Cutting a C₁₄H₁₄ hydrocarbon with one hexagon into fragments: lower bounds in the Hubbard model

The molecule is C₁₄H₁₄, with the SMILES C=CC=Cc1cc(C=C)ccc1C=C. Its 14 carbons, numbered in that order, have one π orbital each, and the 14 bonds are 1–2–…–9, 10–11–12–13–14, 5–12 and 7–10. The Hamiltonian is H = −t Σ hᵢⱼ + U Σ nᵢ↑nᵢ↓, where hᵢⱼ = Σσ (c†ᵢσ cⱼσ + h.c.) hops along a bond. Here t = 1 and U = 4, so energies are in units of t.

We bound E₀, the lowest energy of this finite lattice model with 14 π electrons, using interacting pieces of at most six atoms.

Bounds are rounded outwards (lower ones down, upper ones up, after a tiny safety margin that can shift even round values). Gaps and percentages come from the printed numbers.

From above, the best determinant found, which breaks spin symmetry with |n↑ − n↓| up to 0.88, gives −6.506 and a matrix-product state of bond dimension 200 gives E₀ ≤ −8.157, with a hopping energy of −13.9. For a lower bound, put xᵢ = nᵢ − 1 and qᵢ = xᵢ²/2. Since Σxᵢ = 0, the on-site terms equal 4Σqᵢ. If H is cut into pieces, E₀ is at least the sum of their lowest eigenvalues, each taken over all electron numbers N and spins S (Anderson's bound).

Start with the bonds. Each term is shared equally among those of the 14 pieces that contain it. Like pieces share a row.

piece | how many | N, S | energy ≥
−h₁₂ + 4q₁ + 2q₂ | 3 | 2, 0 | −1.0001
−h₂₃ + 2(q₂ + q₃) | 3 | 2, 0 | −1.2361
−h₄₅ + 2q₄ + (4/3)q₅ | 7 | 2, 0 | −1.3334
−h₅,₁₂ + (4/3)(q₅ + q₁₂) | 1 | 2, 0 | −1.4416

So E₀ ≥ −3×1.0001 − 3×1.2361 − 7×1.3334 − 1.4416 = −17.4840. The pieces' ground states disagree: ⟨q₈⟩ is 0.100 in {8, 9} but 0.154 in {7, 8} (the trial state has 0.097). Moving a little of a term to the piece where it contributes the higher energy raises the sum.

The next table tunes the shares, then adds a free-electron piece that spans the whole graph (its minimum is −Σ|one-electron levels|), and then lets overlapping pieces trade terms Sᵢ·Sⱼ, xᵢxⱼ and longer hops that cancel in the sum. A piece that lies inside a larger one is dropped. A linking piece is a bond that those rings miss, with its neighbours if that makes at most six.

pieces | how many | atoms in each | equal | tuned | free piece | trades | gap/hopping energy | seconds
bonds | 14 | 2 | −17.49 | −17.31 | −13.77 | −13.77 | 40% | 2.5
stars (an atom and its neighbours) | 11 | 3–4 | −10.78 | −9.40 | −9.40 | −9.33 | 8.4% | 3.7
connected triples | 17 | 3 | −11.75 | −10.38 | −10.30 | −10.24 | 15% | 5.6
hexagons with linking pieces | 6 | 4–6 | −10.07 | −8.92 | −8.92 | −8.77 | 4.4% | 10
connected sets of four | 24 | 4 | −11.60 | −9.25 | −9.25 | −9.00 | 6.1% | 24
bonds with all their neighbours | 11 | 4–6 | −10.75 | −9.01 | −9.01 | −8.78 | 4.5% | 21

For the hexagons with linking pieces, the three steps remove 60%, 0% and 8% of the equal shares' gap.

Here is a whole certificate on the hexagons with linking pieces, with the shares from the column “tuned” rounded. A piece's slack is its mean in the trial state less its bound.

piece | copies | N, S | energy ≥ | slack
−h₁₂ − 0.95h₂₃ − 0.4h₃₄ + 4q₁ + 3.95q₂ + 3.35q₃ − 0.45q₄ | 1 | 4, 0 | −1.550 | 0.047
−0.05(h₂₃ + h₃₄) + 0.05q₂ + 0.25(q₃ + q₄) | 1 | 3, 1/2 | −0.066 | 0.023
−0.55(h₃₄ + h₅,₁₂) − h₄₅ − 0.75h₅₆ + 0.4q₃ + 4.2q₄ + 4.3q₅ + q₆ − 0.1q₁₂ | 1 | 5, 1/2 | −1.788 | 0.270
−0.25h₅₆ − 0.55h₆₇ − 0.65h₇,₁₀ − h₁₀,₁₁ − 0.5h₁₁,₁₂ − 0.2q₅ + 2.45q₆ + 1.25q₇ + 4.1q₁₀ + 3.5q₁₁ + 0.35q₁₂ | 1 | 6, 0 | −1.897 | 0.173
−0.45h₅,₁₂ − 0.5h₁₁,₁₂ − (h₁₂,₁₃ + h₁₃,₁₄) − 0.1q₅ + 0.5q₁₁ + 3.75q₁₂ + 4(q₁₃ + q₁₄) | 1 | 5, 1/2 | −1.830 | 0.140
−0.45h₆₇ − (h₇₈ + h₈₉) − 0.35h₇,₁₀ + 0.55q₆ + 2.75q₇ + 4(q₈ + q₉) − 0.1q₁₀ | 1 | 4, 0 or 6, 0 | −1.805 | 0.124

So E₀ ≥ −1.550 − 0.066 − 1.788 − 1.897 − 1.830 − 1.805 = −8.936. The slacks add up to 0.777, which is this certificate's gap up to rounding, and 35% of that lies in the piece on {3, 4, 5, 6, 12}. The best entry in the table of all the cuts gives −8.77 ≤ E₀ ≤ −8.157.